Delsarte–Yudin and Cohn–Woo three-point bounds for 17 particles on the sphere S¹⁰ with the Coulomb repulsion 1/r

N = 17 classical particles lie on the unit sphere in ℝ¹¹, and r is the chord between two. The energy E sums 1/r over all 136 pairs, and E₀ is its minimum.

Bounds are rounded outwards (lower ones down, upper ones up). The percentages that pairs and triples leave or close come from the printed bounds.

With t = x·y = 1 − r²/2, a pair has f(t) = 1/(2 − 2t)^(1/2). The zonal polynomials of S¹⁰ are P₁ = t, P₂ = (11t² − 1)/10, P₃ = (13t³ − 3t)/10, P₄ = (65t⁴ − 26t² + 1)/40, … By the addition theorem, each structure factor S_k = 1 + (2/17) Σ_pairs P_k(t) is a sum of squares. For h = Σ c_k P_k,
E = 144.5 c₀ − 8.5 h(1) + Σ_pairs (f − h) + 8.5 Σ_(k≥1) c_k S_k,
so E₀ ≥ 144.5 c₀ − 8.5 h(1) if h ≤ f and c₁, c₂, … ≥ 0.

Where should h touch f? The uniform moments are ⟨t^j⟩ = 0, 1/11, 0, … If S₁ to S_m vanished, a particle's 16 partners would have Σ t^j = 17⟨t^j⟩ − 1 = −1, 6/11, −1, … up to j = m. Rule m, the Gauss or Radau quadrature for these sums, puts w partners at each root t of a polynomial. As f's derivatives are nonnegative, its Hermite interpolant there is an h ≤ f. Each has c_k ≥ 0, and proves E₀ ≥ 8.5 Σ w f. The last column is the rule's own 1 + Σ w P_(m+1)(t), which no real configuration can make negative. All entries are calculated from the unrounded t and w.
m | polynomial | t (w) | f(t) | lower bound | S_(m+1)
1 | 16t + 1 | −1/16 (16) | 0.6860 | 93.295 | −0.53
2 | (t + 1)(33t + 1) | −1 (0.53), −1/33 (15.47) | 0.5000, 0.6966 | 93.853 | 0.61
At m = 3, 11t² + 22t + 1 has a root outside (−1, 1). Rule 2 has S₄ = 1.9, S₅ = 0.41, S₆ = 1.4, S₇ = 0.50, S₈ = 1.6, and nothing negative up to k = 14, so by duality those degrees add nothing.

For an explicit h of degree 2, round the nodes to −1, 0, 0 (doubled where h is tangent). Calculated unrounded and shown to 5 decimals, f's divided differences are
order 0: 0.5, 0.70711, 0.70711
order 1: 0.20711, 0.35355
order 2: 0.14645
h = 0.5 + 0.20711(t + 1) + 0.14645(t + 1)t
= 0.70711 + 0.35355t + 0.14645t²
= 0.72042 + 0.35355 P₁ + 0.13313 P₂.
Here f − h = (t + 1)t² f⁽³⁾(ξ)/6 ≥ 0, h(1) = 1.2071 and E₀ ≥ 93.84.

Could real particles follow rule 2? Call its shells A, B. The polynomials ℓ_a = Σ ℓ_ak P_k that are 1 on shell a and 0 on the others are −0.0313 − 1.0313 P₁, 1.0313 + 1.0313 P₁. Sums of their products would be uniform averages, so a pair in shell c, at t, would carry 17 Σ ℓ_ak ℓ_bk P_k(t)/n_k − ℓ_a(1)δ_bc − ℓ_b(1)δ_ac triangles with the other sides a and b, where n_k = 1, 11 counts harmonics. The table uses the unrounded t and ℓ.
ab on c | Gram determinant | count
AA on A | −4 | 0.498
AB on A | −1.062 | −0.967
BB on A | −0.004 | 16.436
AA on B | −1.062 | −0.033
AB on B | −0.004 | 0.564
BB on B | 0.997 | 13.904
The count is negative for AB on A and AA on B. The count is positive, although a negative determinant forbids the triangle, for AA on A, BB on A and AB on B.

For three distinct particles x, y, z let u = x·y, v = x·z, p = y·z − uv and q = (1 − u²)(1 − v²). The zonal polynomials of the azimuths about x become Q₀ = 1, Q₁ = p, Q₂ = (10p² − q)/9, Q₃ = (4p³ − pq)/3, Q₄ = (56p⁴ − 24p²q + q²)/33, Q₅ = (224p⁵ − 140p³q + 15pq²)/99, … Averaged over triples, M_k[i, j] = 15⟨u^i v^j Q_k⟩ + ⟨u^(i+j) (1 − u²)^k⟩ is positive semidefinite, by the same addition theorem, and the Gram determinant requires q ≥ p². A semidefinite program adds this up to total degree D, and interval arithmetic verifies its bound.
D | moments | nearest shells t (w) with w > 0.06, uncertified | lower bound | seconds
4 | 10 | −1 (0.5), −0.07 (5.6), −0.01 (9.8) | 93.884 | 0.06
6 | 22 | −0.91 (0.7), −0.06 (6.5), −1×10⁻⁵ (8.9) | 93.9181 | 0.2
8 | 40 | −1 (0.2), −0.95 (0.2), −0.3 (1.5), −0.01 (14.1) | 93.9582 | 0.3
10 | 66 | −1 (0.4), −0.23 (2.4), 0 (13.1) | 93.9591 | 0.9
12 | 101 | −1 (0.4), −0.23 (2.4), 0 (13.1) | no gain | 2.2
14 | 146 | −1 (0.4), −0.23 (2.4), 0 (13.1) | no gain | 1.7

The best of 1000 numerical descents has, numerically, 2 kinds of site (15 + 2). Its pairs lie at t = −1 (×1), −1/2 (×15), 0 (×120), where f = 0.5000, 0.5774, 0.7071. Its verified energy gives 93.9591 ≤ E₀ ≤ 94.0131. Random positions average 100.252, so the correlation energy (the amount that the upper bound saves) is 6.239. Pairs alone leave 2.6% of the correlation energy. Triples close 19.4% of that at D = 4, 40.7% at D = 6, 65.7% at D = 8, 66.3% at D = 10, 66.3% at D = 12 and 66.3% at D = 14, leaving 0.87%.

At D = 6 the gain over pairs (uncertified) falls to 12% without M₁ and 21% without M₂. It stays above 95% without any one of q ≥ p², M₀ and M₃. At D = 12, S₁ to S₄ are 0, 0.032, 0.68, 1.8 in the relaxed optimum (where 0 means under 10⁻⁴) and 0, 0.015, 0.86, 1.4 in the trial. On the trial, the certificate's slack comes from M₂ (49%), pairs off the contacts (25%), penalized triangles (21%) and smaller terms (5%). No pair's slack can exceed the gap, so interval bounds on it show that a ground state has every r ≥ 0.68.